Density-matrix bounds for SnH₃ as its Sn–H bonds stretch, (7e, 7o)

The model geometry is C3v, with these bond lengths in Å: each Sn–H 1.72. Angle: H1–Sn–H2 110°. From there Sn–H1, Sn–H2 and Sn–H3 are set to r = 1.5, 1.72, 2.1, 2.5, 2.9, 3.4 and 4.3 Å, the pieces moving rigidly. At each point H is the Coulomb Hamiltonian of 7 electrons in the 7 natural orbitals of a ²A′ CASSCF/def2-SVP (core potential on Sn) solution, with 9 inner orbitals (6 a′, 3 a″) kept full. This finite model is defined by its integrals in double precision, and its lower bounds say nothing about the continuum.

Orbitals at 1.72 Å (Cs labels; main atomic weights):
1 (a′): σ(Sn–H); Sn 5s 55%, H 1s 41%
2 (a′): σ(Sn–H1); H1 1s 39%, Sn 5p 39%
3 (a″): σ(Sn–H2, Sn–H3); H2/H3 1s 59%, Sn 5p 39%
4 (a′): on Sn; Sn 5p 76%, Sn 5s 16%
5 (a′): σ*(Sn–H); H 1s 49%, Sn 5s 28%
6 (a′): σ*(Sn–H1); Sn 5p 55%, H1 1s 26%
7 (a″): σ*(Sn–H2, Sn–H3); Sn 5p 55%, H2/H3 1s 40%

E(r) is H's lowest doublet eigenvalue, in millihartree (mEh) from −215.036 hartree. The correlation energy will mean its depth below Φ, the high-spin determinant of these orbitals with most weight in that state. How do the lower bounds hold up along this path, and what do they prove about its shape?

Energy bounds are rounded outwards (lower ones down, upper ones up). The gaps and percentages that follow come from the printed numbers.

⟨H⟩ is linear in the one- and two-electron density matrices (the moments), so its minimum under conditions that every state obeys is a lower bound, here certified in interval arithmetic. The minimizing moments are called the optimum. With annihilators a, occupations n = a†a and their total N, ⟨B†B⟩ ≥ 0 for any linear combination B of monomials aa (D), a†a† (Q) or a†a (G). For aaa (T1) or a†aa (T2), the three-electron terms cancel in ⟨B†B + BB†⟩ ≥ 0. With S_z = S = 1/2, the sum rules are ⟨X(N↑ − 4)⟩ = ⟨X(N↓ − 3)⟩ = ⟨XS₊⟩ = 0 for X = 1 or a†a.

Full CI gives the trial state Ψ (²A′), which is numerically exact, so the gaps below are the lower bounds' own slack.
r | natural occupations | weight of Φ | correlation energy | E ≤
1.5 Å | 1.99 1.98 1.98 1.00 0.02 0.02 0.02 | 0.97 | 40.9 | 8.182
1.72 Å | 1.98 1.97 1.97 1.00 0.04 0.02 0.02 | 0.96 | 49.0 | −49.258
2.1 Å | 1.97 1.92 1.92 1.01 0.08 0.05 0.05 | 0.90 | 75.2 | 0.522
2.5 Å | 1.96 1.82 1.82 1.02 0.14 0.12 0.12 | 0.77 | 120 | 83.112
2.9 Å | 1.96 1.67 1.67 1.02 0.26 0.26 0.16 | 0.61 | 172 | 140.729
3.4 Å | 1.96 1.46 1.46 1.00 0.53 0.53 0.05 | 0.40 | 253 | 177.983
4.3 Å | 1.97 1.15 1.15 1.00 0.85 0.85 0.03 | 0.19 | 378 | 192.399
At 3.4 Å and 4.3 Å, Φ is a poor reference. It may lie well above the Hartree–Fock determinant, which would make the relative gaps there look smaller.

Lower bounds, with each gap as a share of the correlation energy:
r | DQ | DQG | DQG+T1 | DQG+T1+T2
1.5 Å | −29.4 (92%) | 3.42 (12%) | 7.518 (1.6%) | 8.155 (0.066%)
1.72 Å | −85.8 (75%) | −54.63 (11%) | −50.111 (1.7%) | −49.296 (0.078%)
2.1 Å | −54.8 (74%) | −7.07 (10%) | −1.258 (2.4%) | 0.404 (0.16%)
2.5 Å | −31.2 (95%) | 71.84 (9.4%) | 79.42 (3.1%) | 82.756 (0.30%)
2.9 Å | −84 (131%) | 127.48 (7.7%) | 135.23 (3.2%) | 140.016 (0.41%)
3.4 Å | −133 (123%) | 167.54 (4.1%) | 174.35 (1.4%) | 177.384 (0.24%)
4.3 Å | −173 (97%) | 187.76 (1.2%) | 192.134 (0.070%) | 192.346 (0.014%)
mean seconds | 0.4 | 0.6 | 1.1 | 7.9

Next is the DQG optimum, uncertified. An eigenvalue is the least value of a condition's mean square over B with coefficients of norm 1 (– if above −10⁻⁵). At 2.9 Å, 3.4 Å and 4.3 Å another doublet is so close that the optimum may resemble a mixture of states.
r | DQG gap | largest difference from Ψ's occupations | T1 eigenvalue | T2 eigenvalue | gap closed by T1
1.5 Å | 4.762 | 0.0050 | −0.0046 | −0.0072 | 86%
1.72 Å | 5.372 | 0.0066 | −0.0067 | −0.010 | 84%
2.1 Å | 7.592 | 0.012 | −0.013 | −0.019 | 77%
2.5 Å | 11.272 | 0.036 | −0.024 | −0.042 | 67%
2.9 Å | 13.249 | 0.066 | −0.037 | −0.071 | 58%
3.4 Å | 10.443 | 0.043 | −0.049 | −0.085 | 65%
4.3 Å | 4.639 | 0.031 | −0.061 | −0.096 | 94%

At 1.72 Å, Ψ has the leading weights |2221000⟩ 0.955, |1121110⟩ 0.0040, |1211101⟩ 0.0040 (digits are occupations of that point's natural orbitals, in order). The DQG optimum violates T2, for example on orbitals 1 [σ(Sn–H)], 2 [σ(Sn–H1)], 3 [σ(Sn–H2, Sn–H3)], 4 [on Sn], 5 [σ*(Sn–H)], 6 [σ*(Sn–H1)] and 7 [σ*(Sn–H2, Sn–H3)]. Take B₁ = a†₆↑a₂↓a₁↓, B₂ = a†₇↑a₃↓a₁↓, B₃ = a†₁↑a₅↓a₁↓ and B₄ = a†₁↑a₄↓a₁↓ (braces are anticommutators).
rounded mean of | Ψ | DQG
{B₁†, B₁} = n₁↓n₂↓(1−n₆↑) + (1−n₁↓)(1−n₂↓)n₆↑ = n₆↑ + n₁↓n₂↓ − n₁↓n₆↑ − n₂↓n₆↑ | 0.9709 | 0.9780
{B₂†, B₂} = n₁↓n₃↓(1−n₇↑) + (1−n₁↓)(1−n₃↓)n₇↑ | 0.9709 | 0.9780
{B₃†, B₃} = (1−n₁↑)n₁↓n₅↓ + n₁↑(1−n₁↓)(1−n₅↓) | 0.0060 | 0.0032
{B₄†, B₄} = (1−n₁↑)n₁↓n₄↓ + n₁↑(1−n₁↓)(1−n₄↓) | 0.0059 | 0.0029
{B₁†, B₂} = −[n₁↓ + (1−n₁↓)]a†₂↓a†₇↑a₆↑a₃↓ = −a†₂↓a†₇↑a₆↑a₃↓ | −0.0033 | −0.0060
{B₁†, B₃} = [n₁↓ + (1−n₁↓)]a†₁↑a†₂↓a₆↑a₅↓ = a†₁↑a†₂↓a₆↑a₅↓ | −0.0315 | −0.0338
{B₁†, B₄} = [n₁↓ + (1−n₁↓)]a†₁↑a†₂↓a₆↑a₄↓ = a†₁↑a†₂↓a₆↑a₄↓ | 0.0166 | 0.0213
{B₂†, B₃} = [n₁↓ + (1−n₁↓)]a†₁↑a†₃↓a₇↑a₅↓ = a†₁↑a†₃↓a₇↑a₅↓ | 0.0315 | 0.0338
{B₂†, B₄} = [n₁↓ + (1−n₁↓)]a†₁↑a†₃↓a₇↑a₄↓ = a†₁↑a†₃↓a₇↑a₄↓ | −0.0166 | −0.0213
{B₃†, B₄} = [(1−n₁↑)n₁↓ − n₁↑(1−n₁↓)]a†₅↓a₄↓ = −(n₁↑ − n₁↓)a†₅↓a₄↓ | 0.0005 | 0.0018
For B = B₁ − B₂ + 13B₃ − 11B₄, the last column gives ⟨B†B + BB†⟩ = 0.9780 + 0.9780 + 169×0.0032 + 121×0.0029 + 2×0.0060 − 26×0.0338 − 22×0.0213 − 26×0.0338 − 22×0.0213 − 286×0.0018 = −0.3499, against 1.1649 in Ψ. Alone, this 4×4 block gives E ≥ −54.61, closing 0.4% of the gap.

That optimum also violates T1, for example on orbitals 1 [σ(Sn–H)], 4 [on Sn] and 6 [σ*(Sn–H1)]. Take B₁ = a₆↓a₄↓a₁↑ and B₂ = a₆↓a₄↓a₄↑.
rounded mean of | Ψ | DQG
{B₁†, B₁} = n₁↑n₄↓n₆↓ + (1−n₁↑)(1−n₄↓)(1−n₆↓) = 1 − n₁↑ − n₄↓ − n₆↓ + n₁↑n₄↓ + n₁↑n₆↓ + n₄↓n₆↓ | 0.0053 | 0.0036
{B₂†, B₂} = n₄↑n₄↓n₆↓ + (1−n₄↑)(1−n₄↓)(1−n₆↓) | 0.0030 | 0.0023
{B₁†, B₂} = [n₄↓n₆↓ − (1−n₄↓)(1−n₆↓)]a†₁↑a₄↑ = −(1 − n₄↓ − n₆↓)a†₁↑a₄↑ | 0.0035 | 0.0045
In the last column the cross term's size exceeds the Cauchy–Schwarz limit √(0.0036×0.0023) = 0.0029. For B = B₁ − B₂, ⟨B†B + BB†⟩ = 0.0036 + 0.0023 − 2×0.0045 = −0.0031, against 0.0013 in Ψ. Alone, this 2×2 block gains next to nothing.

At 2.9 Å, where the DQG gap is largest in mEh, Ψ has the leading weights |2221000⟩ 0.606, |2211010⟩ 0.048, |2121100⟩ 0.048. The DQG optimum violates T2, for example on orbitals 1 [Sn 5s] and 4 [nonbonding]. For B = a†₁↑a₄↓a₁↓, {B†, B} = (1−n₁↑)n₁↓n₄↓ + n₁↑(1−n₁↓)(1−n₄↓) = n₁↑ − n₁↑n₁↓ − n₁↑n₄↓ + n₁↓n₄↓ has the mean 0.003 in Ψ, but −0.006 in that optimum. Alone, this inequality gives E ≥ 127.50, closing 0.2% of the gap.

That optimum also violates T1, for example on orbitals 1 [Sn 5s], 2 [σ(Sn–H1)], 5 [σ*(Sn–H1)] and 7 [on Sn]. Take B₁ = a₇↑a₂↓a₁↓ and B₂ = a₇↓a₅↑a₁↓.
rounded mean of | Ψ | DQG
{B₁†, B₁} = n₁↓n₂↓n₇↑ + (1−n₁↓)(1−n₂↓)(1−n₇↑) = 1 − n₁↓ − n₂↓ − n₇↑ + n₁↓n₂↓ + n₁↓n₇↑ + n₂↓n₇↑ | 0.056 | 0.096
{B₂†, B₂} = n₁↓n₅↑n₇↓ + (1−n₁↓)(1−n₅↑)(1−n₇↓) | 0.016 | 0.009
{B₁†, B₂} = [n₁↓ + (1−n₁↓)]a†₂↓a†₇↑a₇↓a₅↑ = a†₂↓a†₇↑a₇↓a₅↑ | −0.006 | −0.040
In the last column the cross term's size exceeds the Cauchy–Schwarz limit √(0.096×0.009) = 0.029. For B = B₁ + 2B₂, ⟨B†B + BB†⟩ = 0.096 + 4×0.009 − 4×0.040 = −0.028, against 0.096 in Ψ. Alone, this 2×2 block gains next to nothing.

At 4.3 Å, Ψ has the leading weights |2221000⟩ 0.194, |2111110⟩ 0.147, |2021200⟩ 0.119. The DQG optimum violates T1, for example on orbitals 1 [Sn 5s], 3 [σ(Sn–H2, Sn–H3)], 6 [σ*(Sn–H2, Sn–H3)] and 7 [Sn 5p]. Take B₁ = a₇↑a₃↓a₁↓ and B₂ = a₇↓a₆↑a₁↓.
rounded mean of | Ψ | DQG
{B₁†, B₁} = n₁↓n₃↓n₇↑ + (1−n₁↓)(1−n₃↓)(1−n₇↑) = 1 − n₁↓ − n₃↓ − n₇↑ + n₁↓n₃↓ + n₁↓n₇↑ + n₃↓n₇↑ | 0.000 | 0.004
{B₂†, B₂} = n₁↓n₆↑n₇↓ + (1−n₁↓)(1−n₆↑)(1−n₇↓) | 0.000 | −0.002
{B₁†, B₂} = [n₁↓ + (1−n₁↓)]a†₃↓a†₇↑a₇↓a₆↑ = a†₃↓a†₇↑a₇↓a₆↑ | 0.000 | 0.009
The last column's −0.002 for B₂ is already impossible, and the cross term makes it worse. For B = B₁ − B₂, ⟨B†B + BB†⟩ = 0.004 − 0.002 − 2×0.009 = −0.016, against 0.000 in Ψ. Alone, this 2×2 block, the better of two tried, gives E ≥ 187.78, closing 0.4% of the gap.

One point's lower bound and another's upper bound enclose E(4.3 Å) − E(1.72 Å), which the trial energies put at 241.657.
conditions | at least | at most | width over that
DQG | 187.76 − (−49.258) = 237.018 | 192.399 − (−54.63) = 247.029 | 4.1%
DQG+T1 | 192.134 − (−49.258) = 241.392 | 192.399 − (−50.111) = 242.51 | 0.46%
DQG+T1+T2 | 192.346 − (−49.258) = 241.604 | 192.399 − (−49.296) = 241.695 | 0.038%
DQG proves that 1.72 Å is the lowest of these points in this orbital space, whereas DQ cannot rule out 2.1 Å, 2.9 Å, 3.4 Å or 4.3 Å.